Casimir bounds for spins 1/2 and 3/2 on a polyhedron of 5 triangles, 4 quadrilaterals and 1 pentagon

Sites 1…5 have spin s = 1/2; sites 6…10 have spin s = 3/2. H = Σ J Sᵢ·Sⱼ over 18 bonds:
J = 2 on 1–8, 2–8, 3–9, 4–9, 5–6, 6–7, 6–10, 7–8, 7–10, 8–9, 9–10
J = 1 on 1–2, 1–5, 2–3, 3–4, 4–5, 6–8, 6–9
Bound E₀, the lowest of its 32,768 energies, by splitting H into solvable pieces.

Bounds are rounded outwards (lower ones down, upper ones up). Gaps, the slack and its shares come from the printed numbers.

If H is a sum of pieces, E₀ is at least the sum of their lowest eigenvalues. S(A) sums the spins on the sites A, so S(A)² = Σ s(s+1) + 2Σ Sᵢ·Sⱼ. Two such spins of sizes a and b, coupled to c (written a ⊗ b → c), have S(A)·S(B) = [c(c+1) − a(a+1) − b(b+1)]/2. Images are under (1 4)(2 3)(7 10)(8 9).

Minimizing each bond, E₀ ≥ −5×(1/2)×(1/2 + 1) − 5×2×(1/2)×(3/2 + 1) − 6×2×(3/2)×(3/2 + 1) − 2×(3/2)×(3/2 + 1) = −68.75. That would need S₆·S(5,7,8,9,10) = −1.25 − 4×3.75 = −16.25, below its minimum −11.25.

A star is a site with some of its neighbours. A linear program shares the couplings among stars:
  S₆·S(5,7,8,9,10) ≥ −(3/2)×(13/2 + 1) = −11.25
  S₈·S(1,2,7,9) ≥ −(3/2)×(4 + 1) = −7.5; likewise S₉·S(3,4,8,10)
  0.5 S₁·S(2,5,8) ≥ −0.5×(1/2)×(5/2 + 1) = −0.875; likewise S₄·S(3,5,9)
  0.5 S₂·S(1,3,8) ≥ −0.5×(1/2)×(5/2 + 1) = −0.875; likewise S₃·S(2,4,9)
  S₇·S(6,8,10) ≥ −(3/2)×(9/2 + 1) = −8.25; likewise S₁₀·S(6,7,9)
  0.5 S₅·S(1,6) ≥ −0.5×(1/2)×(2 + 1) = −0.75; likewise S₅·S(4,6)
  0.5 S₈·S(1,2) ≥ −0.5×1×(3/2 + 1) = −1.25; likewise S₉·S(3,4)
Pairs in several pieces get their full J: 2×0.5 = 1 on 1–2, 1–5, 2–3; 1 + 2×0.5 = 2 on 1–8, 2–8, 5–6; 2×1 = 2 on 6–7, 7–8, 7–10, 8–9 (and pairs equivalent by symmetry). So E₀ ≥ −11.25 − 2×7.5 − 2×0.875 − 2×0.875 − 2×8.25 − 2×0.75 − 2×1.25 = −50.25. No weights do better: ⟨Sᵢ·Sⱼ⟩ = −0.25 on 1–2, 1–5, 2–3, 3–4, 4–5; −1.25 on 1–8, 2–8, 3–9, 4–9, 5–6; −2.75 on 6–7, 6–10, 8–9; −2.25 on 6–8, 6–9, 7–8, 9–10; −3.25 on 7–10 obeys all such inequalities at this energy. But it makes S(6,7,10)² = 11.25 + 2×(−2×2.75 − 3.25) = −6.25, below its minimum 0.75.

Adding triangles:
  (1/2) S₈·S(1,2,7,9) ≥ −(1/2)×(3/2)×(4 + 1) = −15/4; likewise S₉·S(3,4,8,10)
  (3/8) S₈·S(1,7,9) ≥ −(3/8)×(3/2)×(7/2 + 1) = −81/32; likewise S₉·S(4,8,10)
  (1/2) S(1,2,8)² ≥ (1/2)×(1/2)×(3/2) = 3/8; likewise S(3,4,9)²
  (1/2) S₂·S(3,8) ≥ −(1/2)×(1/2)×(2 + 1) = −3/4; likewise S₃·S(2,9)
  S₅·S(1,6) ≥ −(1/2)×(2 + 1) = −3/2; likewise S₅·S(4,6)
  (3/8) S(6,7,8)² ≥ (3/8)×(1/2)×(3/2) = 9/32; likewise S(6,9,10)²
  (5/8) S(6,7,10)² ≥ (5/8)×(1/2)×(3/2) = 15/32
  (1/8) S(6,8,9)² ≥ (1/8)×(1/2)×(3/2) = 3/32
  (3/8) S₇·S(8,10) ≥ −(3/8)×(3/2)×(3 + 1) = −9/4; likewise S₁₀·S(7,9)
  (1/8) S₁·S₈ ≥ −(1/8)×(1/2)×(3/2 + 1) = −5/32; likewise S₄·S₉
Pairs in several pieces get their full J: 1 + 1/2 + 3/8 + 1/8 = 2 on 1–8; 2×1/2 = 1 on 2–3; 1 + 2×1/2 = 2 on 2–8; 2×1 = 2 on 5–6; 5/4 + 3/4 = 2 on 6–7; 3/4 + 1/4 = 1 on 6–8; 3/4 + 1/2 + 2×3/8 = 2 on 7–8; 5/4 + 2×3/8 = 2 on 7–10; 2×1/2 + 2×3/8 + 1/4 = 2 on 8–9 (and pairs equivalent by symmetry). Subtract the squares' s(s+1) terms, (11/2)×(15/4) + 2×(3/4) = 177/8. So E₀ ≥ −2×15/4 − 2×81/32 + 2×3/8 − 2×3/4 − 2×3/2 + 2×9/32 + 15/32 + 3/32 − 2×9/4 − 2×5/32 − 177/8 = −337/8. Bicliques such as S(7,9)·S(6,8,10) gain nothing.

Any state's mean energy bounds E₀ from above. A collinear state with 3, 4, 5, 8, 10 down frustrates 1–2, 3–4, 4–5, 6–7, 6–9 and gives −5×4.5 − 2.25 − 5×1.5 − 2×0.25 + 3×0.25 + 2.25 + 4.5 = −25.25. In a coupled state Sᵢ acts as gᵢS(A) (projection theorem), with g = 1 at first. Joining A to B adds the energy K times the product S(A)·S(B), where K = Σ J gᵢgⱼ over the bonds between them:
  Align S(1,2,9) to 5/2: g = 1/5 for s = 1/2 and 3/5 for s = 3/2, inner bonds 1×0.25 = 0.25.
  Align S(3,4,8,10) to 4: g = 1/8 for s = 1/2 and 3/8 for s = 3/2, inner bonds 1×0.25 = 0.25.
  S₅ with S₆, 1/2 ⊗ 3/2 → 1: product (2 − 0.75 − 3.75)/2 = −1.25, K = 2, energy −2.5; g scales by (0.75 − 1.25)/2 = −1/4 and 5/4.
  S(5,6) with S₇, 1 ⊗ 3/2 → 3/2: product (3.75 − 2 − 3.75)/2 = −1, K = 2×(5/4) = 2.5, energy −2.5; g scales by (2 − 1)/3.75 = 4/15 and 11/15.
  S(1,2,9) with S(5,6,7), 5/2 ⊗ 3/2 → 4: product (20 − 8.75 − 3.75)/2 = 3.75, K = 1×(−1/15)×(1/5) + 1×(1/3)×(3/5) = 14/75, energy 0.7; g scales by (8.75 + 3.75)/20 = 5/8 and 3/8.
  S(1,2,5,6,7,9) with S(3,4,8,10), 4 ⊗ 4 → 0: product (0 − 20 − 20)/2 = −20, K = 5×2×(1/8)×(3/8) + 1×(1/8)×(1/8) + 1×(−1/40)×(1/8) + 1×(1/8)×(3/8) + 2×2×(11/40)×(3/8) + 2×2×(3/8)×(3/8) = 481/320, energy −30.0625.
So E₀ ≤ 2×0.25 − 2×2.5 + 0.7 − 30.0625 = −33.8625, with S = 0.

method | certified E₀ | relative gap to −35.324
18 bonds | ≥ −68.750 | 95%
+ 106 stars | ≥ −50.250 | 42%
+ 6 triangles | ≥ −42.125 | 19%
+ 10 bicliques | ≥ −42.125 | 19%
+ mixtures of S(A)², S(B)², S(A)·S(B) (0.9 s) | ≥ −37.349 | 5.7%
SDP, ⟨O†O⟩ ≥ 0 for O linear in the spins (25 moments, <0.1 s) | ≥ −48.929 | 39%
SDP, O quadratic (449 moments, 0.4 s) | ≥ −35.506 | 0.52%
collinear | ≤ −25.250 | 29%
coupled | ≤ −33.862 | 4.1%
diagonalization (blocks ≤ 970, 1 s) | −35.325 to −35.324 | 0

Uncertified ⟨Sᵢ·Sⱼ⟩, averaged over images, in the ground state (coupled state in brackets): 0.24 (0.25) on 1–2, −0.07 (0.01) on 1–5, −1.06 (−0.94) on 1–8, −0.38 (−0.31) on 2–3, −1.01 (−0.94) on 2–8, −1.21 (−1.25) on 5–6, −1.20 (−1.09) on 6–7, −0.20 (−0.09) on 6–8, −2.46 (−2.44) on 7–8, −2.21 (−2.06) on 7–10, −2.55 (−2.81) on 8–9. The last split's slack, −35.324 + 42.125 = 6.801, divides among its pieces by how far their means in that state (from unrounded correlations) exceed their minima:
piece | mean | minimum | share with images
0.375 S(6,7,8)² | 1.32 | 9/32 | 31%
0.375 S₇·S(8,10) | −1.75 | −2.25 | 15%
0.5 S(1,2,8)² | 0.80 | 0.375 | 12%
0.625 S(6,7,10)² | 1.26 | 15/32 | 12%
0.125 S(6,8,9)² | 0.67 | 3/32 | 8%
0.375 S₈·S(1,7,9) | −2.28 | −81/32 | 7%
0.5 S₈·S(1,2,7,9) | −3.54 | −3.75 | 6%
S₅·S(1,6) | −1.29 | −1.5 | 6%
0.5 S₂·S(3,8) | −0.693 | −0.75 | 2%
0.125 S₁·S₈ | −0.133 | −5/32 | 1%

Diagonalization finds S = 0 for the ground state. It puts other total spins, led by 1, above −34.334, so at least 0.99 higher.